Hydrogen in a slit ball: local-energy bounds

In atomic units, H = −½∇² − 1/r acts in the 3D continuum region r < 1.5, 0 < φ < 2π, with ψ = 0 at r = 1.5 and ψ = 0 on the flat part of the boundary. The wave function is regular at r = 0. Bound E, the lowest level with the angular factor (sin θ)^(1/2) sin(φ/2), from both sides. Levels are counted within that sector.

Bounds, including intermediate ones, are rounded outwards (lower ones down, upper ones up). Gaps and shortfalls come from the printed numbers.

Removing the wall at r = 1.5 lowers every level, to the Coulomb level n = 1/2 + 1 = 3/2, so E ≥ −1²/(2·1.5²) ≥ −0.2223. A share 0.26 of the kinetic energy holds −1/r above its level n = 3/2, −(2/9)/0.26. The other 0.74 sees the empty cavity, whose lowest level exceeds 3.262, so E ≥ 0.74·3.262 − (2/9)/0.26 ≥ 1.559. The tangent 1/r ≤ (7/32)/r² + 8/7 turns the empty cavity's Bessel order 1 into 3/4. That function's first positive zero exceeds 3.491, so E ≥ 3.491²/4.5 − 8/7 ≥ 1.565.

The angular factor is an eigenfunction of the angular Laplacian with eigenvalue −3/4. Put r = 1.5x and write the radial function as r^(1/2) f(x). On 0 < x < 1,
  Hf = [−2x f″ − 6f′ − 6f]/(9x).
The boundary condition is f(1) = 0. If f > 0 inside, E lies between the extremes of the local energy e = Hf/f (Barta). For e to stay finite, f needs f′(0) = −f(0) (the cusp) and f″(1) = −3f′(1).

For f = a₀ + a₁x + a₂x² + a₃x³ that means a₀ + a₁ = 0, a₀ + a₁ + a₂ + a₃ = 0 and 3a₁ + 8a₂ + 15a₃ = 0, so f = 7 − 7x − 3x² + 3x³ = (1 − x)(7 − 3x²). Then e = (10 + 2x)/(7 − 3x²), which is least at x = 0 and greatest at x = 1, so 10/7 ≤ E ≤ 3.

Degree 4 allows:
  f = (1 − x)(4 − 3x² + x³) = 4 − 4x − 3x² + 4x³ − x⁴,
  f′ = −4 − 6x + 12x² − 4x³,
  f″ = −6 + 24x − 12x²,
  9x·Hf = 72x − 102x² + 24x³ + 6x⁴,
  e = (24 − 10x − 2x²)/(12 − 9x² + 3x³).
Expand both polynomials in x^j(1 − x)^(3 − j):
j | numerator | denominator | ratio
0 | 24 | 12 | 2.000
1 | 62 | 36 | 1.722
2 | 50 | 27 | 1.852
3 | 12 | 6 | 2.000
The denominators are positive, so f has no other zero and e is a weighted mean of the ratios. Rows 1 and 0 prove 1.722 ≤ E ≤ 2.000. Subdivision sharpens that to 1.826 ≤ E ≤ 2.001, with e least near x = 0.47.

Degree 8 does better:
  f = (1 − x)(1531 − 1017x² + 35x³ + 255x⁴ − 9x⁵ − 42x⁶ + 9x⁷) = 1531 − 1531x − 1017x² + 1052x³ + 220x⁴ − 264x⁵ − 33x⁶ + 51x⁷ − 9x⁸,
  f′ = −1531 − 2034x + 3156x² + 880x³ − 1320x⁴ − 198x⁵ + 357x⁶ − 72x⁷,
  f″ = −2034 + 6312x + 2640x² − 5280x³ − 990x⁴ + 2142x⁵ − 504x⁶,
  9x·Hf = 25458x − 25458x² − 16872x³ + 17160x⁴ + 4752x⁵ − 6228x⁶ + 1134x⁷ + 54x⁸,
  e = (8486 − 5624x² + 96x³ + 1680x⁴ − 396x⁵ − 18x⁶)/(4593 − 3051x² + 105x³ + 765x⁴ − 27x⁵ − 126x⁶ + 27x⁷).
Expand both polynomials in x^j(1 − x)^(7 − j):
j | numerator | denominator | ratio
0 | 8486 | 4593 | 1.847594
1 | 59402 | 32151 | 1.847594
2 | 172582 | 93402 | 1.847733
3 | 268986 | 145605 | 1.847368
4 | 242834 | 131430 | 1.847630
5 | 127186 | 68841 | 1.847533
6 | 35896 | 19431 | 1.847357
7 | 4224 | 2286 | 1.847769
Rows 6 and 7, rounded outwards, prove 1.847357 ≤ E ≤ 1.847770. Subdivision sharpens that to 1.847517 ≤ E ≤ 1.847770, with e least near x = 0.77.

The next level in the sector is Δ ≈ 7.31 higher. Polynomials fitted to flatten e about a numerical solution's energy, checked exactly, give:
degree | lower | upper | gap/Δ | seconds
5 | 1.825 | 1.872 | 0.0064 | 0.006
7 | 1.84728 | 1.84783 | 7.5e-5 | 0.009
9 | 1.8475483 | 1.8475521 | 5.2e-7 | 0.02

At E ≈ 1.8476 the eigenfunction's series begins 1 − x − 0.664x² + 0.687x³ + 0.144x⁴ − 0.176x⁵, and f/1531 begins 1 − x − 0.664x² + 0.687x³ + 0.144x⁴ − 0.172x⁵. The printed f of degree 8 has ⟨r⟩ ≈ 0.7903, against 0.7903 for the eigenfunction (both uncertified). Its bounds are 3.5e-5 Δ apart, while its mean energy agrees with E to 1e-8 Δ. The comparison bounds fall short of the best upper bound by 0.28 Δ (free atom), 0.039 Δ (shared kinetic energy) and 0.039 Δ (inverse-square tangent).

The sector's lowest level of H + g/r is concave in g, with slope ⟨1/r⟩. Local-energy bounds put it above 1.9935 at g = 0.1, above 1.7004 at g = −0.1 and below 1.8476 at g = 0. The two chords give 1.459 ≤ ⟨1/r⟩ ≤ 1.472.